Three electrons on a ring with a well

Three electrons (ħ = m = 1) move in the continuum on a ring of circumference 16, with −8 ≤ x ≤ 8, in the potential v(x) = −χ[−0.5, 0.5], where χ is 1 on its interval and 0 elsewhere. They have the softened Coulomb repulsion w(r) = 0.5/√(r² + 0.25) along the chord r = (16/π)|sin(πΔx/16)|. E is the lowest doublet without flux. What does a flux Φ of half a quantum do?

Bounds, including those on w and one-electron levels, are rounded outwards (lower ones down, upper ones up). Gaps come from the printed numbers.

The lowest one-electron levels are:
Φ | orbital | free wavenumber | energy to first order in v | certified at least
0 | 1 | 0 | 0 − 0.063 | −0.308
0 | 2, 3 | ±(1/8)π | 0.077 − 0.063 ± 0.061 | 0.027, 0.075
0 | 4, 5 | ±(1/4)π | 0.308 − 0.063 ± 0.056 | 0.233, 0.300
0 | 6, 7 | ±(3/8)π | 0.694 − 0.063 ± 0.049 | 0.613, 0.677
½ | 1, 2 | ±(1/16)π | 0.019 − 0.063 ± 0.062 | −0.308, 0.018
½ | 3, 4 | ±(3/16)π | 0.173 − 0.063 ± 0.059 | 0.106, 0.169
Dropping w gives E ≥ −2 × 0.308 + 0.027 = −0.589, and w ≥ w(16/π) ≥ 0.097 for each of three pairs raises that to −0.298.

A preliminary trial state gives E ≤ 0.14. Bazley's inequality w ≥ P[P(w + c)⁻¹P]⁻¹P − c holds for any projection P and shift c > 0. If P keeps the orbital products with energy under the cutoff 0.14 + 3c, all others stay at or above 0.14, and a finite matrix gives the bound. Projected singly, the pairs in the orbitals (1,1,2), even or odd under exchange, would trade means for harmonic means:
pair | number | ⟨w⟩ | 1/⟨1/(w + 0.05)⟩ − 0.05
(1,1) even | 1 | 0.569 | 0.445
(1,2) odd | 1.5 | 0.122 − 0.005 ≈ 0.117 | 0.113
(1,2) even | 0.5 | 0.122 + 0.005 ≈ 0.127 | 0.114
First order is about −0.589 + 0.569 + 1.5 × 0.117 + 0.5 × 0.127 ≈ 0.219. The cutoff 0.29 keeps 24 doublets and gives 0.090. The best trial state's main configurations in the first eight orbitals have these uncertified weights.
orbitals | energy | in that matrix's lowest state | in the best trial state
(1,1,2) | −2 × 0.308 + 0.027 = −0.589 | 0.8758 | 0.7183
(1,2,2) | −0.308 + 2 × 0.027 = −0.254 | 0.0421 | 0.1225
(1,2,4) | −0.308 + 0.027 + 0.233 = −0.048 | 0.0390 | 0.0782
(1,3,3) | −0.308 + 2 × 0.075 = −0.158 | 0.0106 | 0.0275
(1,1,4) | −2 × 0.308 + 0.233 = −0.383 | 0.0287 | 0.0269
(1,3,5) | −0.308 + 0.075 + 0.300 = 0.067 | 0.0018 | 0.0053
(1,2,6) | −0.308 + 0.027 + 0.613 = 0.332 | left out | 0.0052
all others | – | 0.0020 | 0.0161

Rayleigh–Ritz gives upper bounds, and gaps are relative to w's effect, 0.723.
c | cutoff | states | lower | upper | gap | time
0.05 | 0.29 | 24 | 0.090 | 0.151 | 8.4% | 50 ms
0.2 | 0.74 | 62 | 0.110 | 0.142 | 4.4% | 60 ms
0.5 | 1.64 | 168 | 0.124 | 0.137 | 1.8% | 90 ms
1 | 3.14 | 404 | 0.1304 | 0.1345 | 0.57% | 0.20 s
2 | 6.14 | 1036 | 0.1326 | 0.1338 | 0.17% | 1.2 s
At the fixed cutoff 3.14, c = 0.05 gives 0.1229, c = 0.5 gives 0.1284, c = 1 gives 0.1304 and c = 1.1 gives only the omitted states' 3.14 − 3 × 1.1 = −0.16. Altogether 0.1326 ≤ E ≤ 0.1338.

The same method encloses the other states.
state | bound without w | main orbitals and weight | lower | upper | minus E
lowest quartet at Φ = 0 | −0.206 | (1,2,3), 97% | 0.194496 | 0.194576 | [0.060696, 0.061976]
lowest doublet at Φ = ½ | −0.598 | (1,1,2), 67% | 0.1207 | 0.1218 | [−0.0131, −0.0108]
lowest quartet at Φ = ½ | −0.184 | (1,2,3), 99% | 0.209563 | 0.209641 | [0.075763, 0.077041]
The flux lowers the ground state by between 0.0108 and 0.0131. The ground state is a doublet at both fluxes.

Other repulsions give:
w | ground state at Φ = 0 | at Φ = ½ | shift
0.05/√(r² + 0.25) | doublet [−0.50850, −0.50828] | doublet [−0.51568, −0.51547] | [−0.00740, −0.00697]
0.125/√(r² + 0.25) | doublet [−0.39122, −0.39067] | doublet [−0.39724, −0.39669] | [−0.00657, −0.00547]
0.25/√(r² + 0.25) | doublet [−0.2037, −0.2022] | doublet [−0.2095, −0.2081] | [−0.0073, −0.0044]
0.75/√(r² + 0.25) | doublet [0.3784, 0.3796] | doublet [0.3669, 0.3683] | [−0.0127, −0.0101]